Casimir inequalities for a spin-(½, ½, 2) Heisenberg strip with three sites, two triangles and two squares per cell

Each cell n ∈ ℤ has spins aₙ, bₙ and cₙ of lengths ½, ½ and 2 (ħ = 1), and

H = Σₙ [aₙ·bₙ + aₙ·aₙ₊₁ + bₙ·bₙ₊₁ + aₙ·bₙ₊₁ + bₙ·cₙ₊₁ + cₙ·aₙ₊₂ + cₙ·cₙ₊₁].

Bound the ground-state energy per cell, e, in exact rationals by adding angular momenta.

Bounds are rounded outwards (lower ones down, upper ones up). The gap and percentages come from the printed bounds, and the one after “at most” is rounded up.

Averaged over n, let x = ⟨aₙ·bₙ⟩, y = ⟨aₙ·aₙ₊₁ + bₙ·bₙ₊₁⟩/2, z = ⟨aₙ·bₙ₊₁⟩, u = ⟨bₙ·cₙ₊₁ + cₙ·aₙ₊₂⟩/2 and v = ⟨cₙ·cₙ₊₁⟩, so that e = x + 2y + z + 2u + v. A block here is two groups of spins, with one coupling inside each and one between them. The pairs in a group of total length A add up to [A(A + 1) − Σs(s + 1)]/2, and groups of lengths A ≥ B have a scalar product in [−B(A + 1), AB]. A block's lowest level, averaged over its images under the lattice's symmetries, is a linear inequality on the means, and a linear program combines these.

Single bonds give x ≥ −3/4, y ≥ −3/4, z ≥ −3/4, u ≥ −3/2 and v ≥ −6, so e ≥ −3/4 − 3/2 − 3/4 − 3 − 6 = −12.

Blocks of three spins:
- (a₁ + b₁ + b₂)² ≥ 3/4 (spin ½ or more) puts its three pairs' sum at or above (3/4 − 3×3/4)/2, so x + y + z ≥ −3/4 (the last optimum had −9/4).
- b₁·(b₂ + c₂) ≥ −½×(5/2 + 1), so y + u ≥ −7/4 (was −9/4).
- c₂·(c₁ + c₃) ≥ −2×(4 + 1), so v ≥ −5 (was −6).
Then e = (x + y + z) + (y + u) + u + v ≥ −3/4 − 7/4 − 3/2 − 5 = −9. An optimal point is x = −1/4, y = −1/4, z = −1/4, u = −3/2, v = −5.

Blocks of four spins:
- c₂·(b₁ + c₁ + c₃) ≥ −2×(9/2 + 1), so u + 2v ≥ −11 (was −23/2).
Then e = (x + y + z) + (y + u) + (1/2)u + (1/2)(u + 2v) ≥ −3/4 − 7/4 − 3/4 − 11/2 = −35/4 = −8.75. An optimal point is x = −1/4, y = −1/4, z = −1/4, u = −3/2, v = −19/4.

Blocks of five spins:
- c₂·(b₁ + c₁ + c₃ + a₄) ≥ −2×(5 + 1), so u + v ≥ −6 (was −25/4).
Then e = (x + y + z) + (y + u) + (u + v) ≥ −3/4 − 7/4 − 6 = −17/2 = −8.5. An optimal point is x = −1/4, y = −1/4, z = −1/4, u = −3/2, v = −9/2. Such blocks of six gain nothing in x, y, z, u and v alone.

Bring in the uncoupled p = ⟨bₙ·cₙ + cₙ·aₙ₊₁⟩/2 and q = ⟨aₙ·cₙ₊₁ + cₙ·bₙ₊₂⟩/2, which must cancel in the end:
- With a₁ + b₂ + c₂ of length 1, 2 or 3, 6 b₁·(a₁ + b₂ + c₂) + a₁·b₂ + a₁·c₂ + b₂·c₂ is at least −6 − 11/4 = −35/4, −9 − 3/4 = −39/4 or −12 + 9/4 = −39/4, so 6x + 6y + z + 6u + p + q ≥ −39/4.
- b₂·(a₁ + b₁ + b₃ + c₃) ≥ −½×(7/2 + 1), so 2y + z + u ≥ −9/4.
- b₂·(b₁ + b₃ + c₃) ≥ −½×(3 + 1), so 2y + u ≥ −2.
- With a₁ + b₂ of length 0 or 1, −c₂·(a₁ + b₂) + 2 a₁·b₂ is at least 0 − 3/2 = −3/2 or −2 + 1/2 = −3/2, so 2z − p − q ≥ −3/2.
Then e = (1/2)(x + y + z) + (1/12)(6x + 6y + z + 6u + p + q) + (1/4)(2y + z + u) + (1/4)(2y + u) + (1/12)(2z − p − q) + (u + v) ≥ −3/8 − 13/16 − 9/16 − 1/2 − 1/8 − 6 = −67/8 = −8.375. An optimal point is x = −1/8, y = −3/8, z = −1/4, u = −5/4, v = −19/4, p = 1, q = 0.

All two-group blocks of up to six among nine consecutive spins (ordered a₁, b₁, c₁, a₂, …), with 16 unknowns, give e ≥ −8.0190 from 16 inequalities, a separate certificate that is not printed. The uncoupled p and q were picked with hindsight, by trying subsets of the means in this program's certificate.

From above, take products of blocks in which two groups at full length are coupled to their least total spin. The projection theorem gives the moments, and a bond between blocks has their product. Periods of 1, 2 and 3 cells were searched.
- Single spins, repeated every two cells: point a₁, b₂, c₂ up and b₁, c₁, a₂ down. Then x = −1/4, y = −1/4, z = 1/4, u = −1 and v = −4, so e ≤ −13/2 = −6.5.
- Pairs: nothing lower was found.
- Up to four spins: nothing lower was found.

Numerically, locally translation-invariant density matrices on 8 spins certify e ≥ −8.114 (2 s for the best cluster tried), and a matrix-product state of bond dimension 32 certifies e ≤ −7.611 (3 s). The gap between the rational bounds −8.0190 (from all two-group blocks) and −13/2 is 1.52, about 20% of |e| ≈ 7.611. By the numerical bounds, the rational lower bound's own error is at most 27% of that gap.

The matrix-product state has x = −0.251, y = −0.312, z = 0.175, u = −1.214, v = −4.483, p = 0.934 and q = 0.752 (uncertified). Its excess over −67/8, which includes its own error, is the sum of each inequality's slack times its multiplier:

inequality | slack | multiplier | product
x + y + z ≥ −3/4 | 0.362 | 1/2 | 0.181
6x + 6y + z + 6u + p + q ≥ −39/4 | 0.949 | 1/12 | 0.079
2y + z + u ≥ −9/4 | 0.587 | 1/4 | 0.147
2y + u ≥ −2 | 0.162 | 1/4 | 0.041
2z − p − q ≥ −3/2 | 0.164 | 1/12 | 0.014
u + v ≥ −6 | 0.303 | 1 | 0.303

These products, from the rounded means, add up to 0.765.

With coupling J on the v bonds, e = x + 2y + z + 2u + Jv. Leaving out the uncoupled pairs, the inequalities above give:

J | optimal x, y, z, u, v | e ≥
0 to 3/2 | −1/4, −1/4, −1/4, −3/2, −9/2 | −4 − (9/2)J
3/2 to 4 | 0, −1/2, −1/4, −1, −5 | −13/4 − 5J